Uncertainty principles compared for a Coulomb-plus-quartic potential in three dimensions

(a) A particle in three dimensions has H = −∇² + V with V = 9r⁴ − 2/r (ħ²/2m = 1). E₀ is its lowest energy with angular momentum ℓ = 1. Find which inequalities for the kinetic energy T bound E₀, and how well.
(b) As in (a), with ℓ = 2.

Bounds are rounded outwards (lower ones down, upper ones up). Gaps and percentages come from the rounded numbers as printed.

(a) Writing ψ = rYf(r), with Y a spherical harmonic, makes f a radial function in 5 dimensions, with ∇²f = f″ + 4f′/r and weight r⁴.

The radial field r^q has divergence (q + 4)r^(q − 1), so Cauchy–Schwarz gives 4T⟨r^(2q)⟩ ≥ (q + 4)²⟨r^(q − 1)⟩². The power means ⟨r^k⟩^(1/k) grow with k.

Hardy, q = −1. T ≥ (9/4)⟨1/r²⟩, so H ≥ U = 9r⁴ − 2/r + 9/(4r²), and
  r²(U − 23/6) = 9r⁶ − 23r²/6 − 2r + 9/4 = (r − 2/3)²(9r⁴ + 12r³ + 12r² + 32r/3 + 91/18) + 1/324 ≥ 0
gives E₀ ≥ 23/6 > 3.83.

Coulomb, q = 0. With s = 1/⟨1/r⟩, T ≥ 4/s², while ⟨r⁴⟩ ≥ s⁴ and ⟨1/r⟩ = 1/s. So ⟨H⟩ ≥ F = 9s⁴ − 2/s + 4/s², and
  s²(F − 43/6) = 9s⁶ − 43s²/6 − 2s + 4 = (s − 3/4)²(9s⁴ + 27s³/2 + 243s²/16 + 243s/16 + 5431/768) + 33s/512 + 91/4096 ≥ 0
gives E₀ ≥ 43/6 > 7.16.

Heisenberg, q = 1. With s = √⟨r²⟩, T ≥ 25/(4s²). But ⟨1/r⟩ ≥ 1/s points the wrong way for −2/r, so the minimum of 9s⁴ − 2/s + 25/(4s²), about 10.93, is not shown to be a bound.

Sharing T. A share α holds off the attraction, as αT − 2⟨1/r⟩ ≥ −1/(4α) by q = 0, and the rest uses q = 1, with s = √⟨r²⟩ and T ≥ 25/(4s²). The best share is near 0.16. For α = 1/6 the rest is at least F = 9s⁴ + 125/(24s²), and
  s²(F − 59/5) = 9s⁶ − 59s²/5 + 125/24 = 9s²(s² − 2/3)² + 12(s² − 79/120)² + 3/400 ≥ 0
gives E₀ ≥ −3/2 + 59/5 = 103/10 = 10.3.

Upper bound. The mean energy of any trial state is at least E₀. The state f = e^(−a²r²/2) has ⟨rⁿ⁺²⟩/⟨rⁿ⟩ = (n + 5)/(2a²) and ⟨r⟩ = 8/(3√π·a), and kinetic energy 5a²/2. So ⟨H⟩ = 5a²/2 + 315/(4a⁴) − 8a/(3√π), which has a minimum near a = 2.05, and a = 25/12 gives E₀ ≤ 3125/288 + 326592/78125 − 50/(9√π) < 11.90.

So 10.30 ≤ E₀ ≤ 11.90, a gap of 15% of the kinetic energy (10.4). Numerically (uncertified) E₀ ≈ 11.818. On the same scale the lower bounds 3.83, 7.16 and 10.30 miss it by 77%, 45% and 15%, and the upper by 0.79%.

(b) Writing ψ = r²Yf(r), with Y a spherical harmonic, makes f a radial function in 7 dimensions, with ∇²f = f″ + 6f′/r and weight r⁶.

The radial field r^q has divergence (q + 6)r^(q − 1), so Cauchy–Schwarz gives 4T⟨r^(2q)⟩ ≥ (q + 6)²⟨r^(q − 1)⟩².

Hardy, q = −1. T ≥ (25/4)⟨1/r²⟩, so H ≥ U = 9r⁴ − 2/r + 25/(4r²), and
  r²(U − 54/5) = 9r⁶ − 54r²/5 − 2r + 25/4 = (r − 5/6)²(9r⁴ + 15r³ + 75r²/4 + 125r/6 + 63131/18180) + (12005/1616)(r − 317/441)² ≥ 0
gives E₀ ≥ 54/5 = 10.8.

Coulomb, q = 0. With s = 1/⟨1/r⟩, T ≥ 9/s², while ⟨r⁴⟩ ≥ s⁴ and ⟨1/r⟩ = 1/s. So ⟨H⟩ ≥ F = 9s⁴ − 2/s + 9/s², and
  s²(F − 235/16) = 9s⁶ − 235s²/16 − 2s + 9 = (s − 7/8)²(9s⁴ + 63s³/4 + 1323s²/64 + 3087s/128 + 11971/1024) + (1/4096)(s − 53/4)² + 109/16384 ≥ 0
gives E₀ ≥ 235/16 > 14.68.

Heisenberg, q = 1. With s = √⟨r²⟩, T ≥ 49/(4s²). But ⟨1/r⟩ ≥ 1/s points the wrong way for −2/r, so the minimum of 9s⁴ − 2/s + 49/(4s²), about 18.74, is not shown to be a bound.

Sharing T. A share α holds off the attraction, as αT − 2⟨1/r⟩ ≥ −1/(9α) by q = 0, and the rest uses q = 1, with s = √⟨r²⟩ and T ≥ 49/(4s²). The best share is near 0.088. For α = 1/8 the rest is at least F = 9s⁴ + 343/(32s²), and
  s²(F − 191/10) = 9s⁶ − 191s²/10 + 343/32 = 9s²(s² − 5/6)² + 15(s² − 169/200)² + 67/8000 ≥ 0
gives E₀ ≥ −8/9 + 191/10 = 1639/90 > 18.21.

Upper bound. The state f = e^(−a²r²/2) has ⟨rⁿ⁺²⟩/⟨rⁿ⟩ = (n + 7)/(2a²) and ⟨r⟩ = 16/(5√π·a), and kinetic energy 7a²/2. So ⟨H⟩ = 7a²/2 + 567/(4a⁴) − 32a/(15√π), which has a minimum near a = 2.11, and a = 21/10 gives E₀ ≤ 3087/200 + 2500/343 − 112/(25√π) < 20.20.

So 18.21 ≤ E₀ ≤ 20.20, a gap of 13% of the kinetic energy (15.5). Numerically (uncertified) E₀ ≈ 20.086. On the same scale the lower bounds 10.80, 14.68 and 18.21 miss it by 60%, 35% and 12%, and the upper by 0.74%.